Density-matrix conditions for a wheel with 8 spokes in the extended Hubbard model

The nine sites have one orbital each, and the 16 bonds are 1–2–…–9, 1–8, 1–9, 2–9, 3–9, 4–9, 5–9, 6–9 and 7–9. The Hamiltonian is H = −t Σ hᵢⱼ + U Σ nᵢ↑nᵢ↓ + V Σ (nᵢ − 1)(nⱼ − 1), where hᵢⱼ = Σσ (c†ᵢσ cⱼσ + h.c.) hops along a bond. Here t = 1, U = 6 and V = 2 on the bonds, so energies are in units of t.

We bound E₀, the lowest energy of this finite lattice model with nine electrons and any spin, by minimizing ⟨H⟩ under conditions that every two-electron density matrix obeys. The dual solutions are verified in interval arithmetic.

Bounds are rounded outwards (lower ones down, upper ones up). Gaps, gains and their percentages come from the printed numbers.

The one-electron levels are −4, −1.414 (twice), 0 (twice), 1.414 (twice) and 2 (twice), so nine free electrons leave an open shell, with three in the two orbitals at 0. The best determinant found gives E₀ ≤ −5.157 and a Lanczos vector of spin 1/2 over 15,876 determinants gives E₀ ≤ −6.274, a correlation energy of 1.117.

Averaged over spin rotations and the 16 permutations of the sites that preserve H, the one- and two-electron density matrices have 153 distinct entries, which fix ⟨H⟩ and are tied by ⟨Σnᵢ⟩ = 9 and ⟨c†c(Σnᵢ − 9)⟩ = 0. Condition D asks for ⟨A†A⟩ ≥ 0 for every combination A of products cc, which gives blocks of 45 singlet and 36 triplet pairs. Alone, it lets all 36 electron pairs take the ground state of two electrons with the one-body terms divided by 8, after the products of charges are expanded. That energy is at least −2.0955 for a singlet and −2.0123 for a triplet, so E₀ ≥ 32 + 36×(−2.0955) = −43.4380. This puts 6.52 electrons in one orbital.

Q does the same for c†c†, and G for c†c less a constant, with 81 charge and 81 spin operators. T1 and T2 ask for ⟨A†A + AA†⟩ ≥ 0 with A made of ccc or of c†cc, in which three-electron terms cancel; T2 has 729 spin-½ and 324 spin-3/2 operators. Symmetry splits the blocks further.

conditions | largest block | seconds | E₀ ≥ | gap/correlation energy
DQ | 15 | 0.1 | −17.420 | 998%
DG | 21 | 0.2 | −7.635 | 122%
DQG | 21 | 0.3 | −7.523 | 112%
DQG + T1 | 60 | 1 | −7.055 | 70%
DQG + T2 terms within a bond | 27 | 0.4 | −7.513 | 111%
DQG + T2 terms on any two sites | 57 | 0.6 | −7.322 | 94%
DQG + T1 + T2 | 183 | 10 | −6.868 | 53%
DQG at Sᶻ = ½, without the spin average | 41 | 1.4 | −7.371 | 98%

The optima found violate the missing conditions by these lowest eigenvalues, for A with a unit vector of coefficients over distinct products of spin orbitals.

optimum | Q (singlet, triplet) | G (charge, spin) | T1 (spin ½, 3/2) | T2 (spin ½, 3/2)
D | −2.9, −2.9 | −9.3, −23 | −3.5, −3.5 | −23, −23
DQ | imposed | −2.6, −1.2 | −0.49, −0.47 | −2.7, −1.3
DG | −0.17, −0.0074 | imposed | −0.21, −0.043 | −0.22, −0.073
DQG | imposed | imposed | −0.068, −0.046 | −0.094, −0.065
DQG + T1 | imposed | imposed | imposed | −0.022, −0.021

A most violated T2 operator at the DQG optimum has 0.2%, 54.5% and 45.3% of its weight on one, two and three sites. Of the 0.655 that T1 and T2 gain together, T1 alone brings 71% and T2 within bonds 2%. Taking one block out of DQG lowers its unrounded bound by 9.897 for G's charge block, 0.388 for G's spin block, 0.109 for Q's singlets, 0.085 for D's singlets, 0.026 for D's triplets and 0.004 for Q's triplets. Some of the uncertified optimal moments compare with the symmetry-averaged trial state's as follows.

moment | DQ | DQG | all five | trial state
⟨n₁⟩ | 1.006 | 1.026 | 1.025 | 1.027
⟨n₉⟩ | 0.953 | 0.792 | 0.803 | 0.782
⟨n₁↑n₁↓⟩ | 0.013 | 0.110 | 0.130 | 0.139
⟨n₉↑n₉↓⟩ | 0.022 | 0.058 | 0.089 | 0.107
⟨h₁₂⟩ | 0.031 | 0.815 | 0.835 | 0.818
⟨h₁₉⟩ | 0.349 | 0.589 | 0.574 | 0.589
⟨S₁·S₂⟩ | 0.002 | −0.215 | −0.207 | −0.170
⟨S₁·S₉⟩ | −0.190 | −0.070 | −0.065 | −0.059
natural occupation 4 | 0.997 | 1.325 | 1.302 | 1.327
natural occupation 5 | 0.997 | 1.325 | 1.302 | 1.327
natural occupation 6 | 0.995 | 0.252 | 0.246 | 0.253

As the electron number N varies, the first three rungs give these lower bounds.

N | best determinant | trial spin | E₀ ≤ | DQ | DG | DQG | last gap/correlation energy
5 | −6.650 | 1/2 | −7.563 | −9.493 | −8.069 | −8.035 | 52%
6 | −8.147 | 0 | −9.596 | −12.882 | −10.079 | −10.056 | 32%
7 | −8.033 | 1/2 | −9.477 | −15.559 | −10.507 | −10.485 | 70%
8 | −7.959 | 0 | −9.005 | −17.797 | −9.805 | −9.773 | 73%
9 | −5.157 | 1/2 | −6.274 | −17.420 | −7.635 | −7.523 | 112%
10 | −1.010 | 0 | −2.590 | −12.503 | −3.935 | −3.581 | 63%
11 | 3.976 | 1/2 | 2.885 | −3.386 | 1.223 | 2.022 | 79%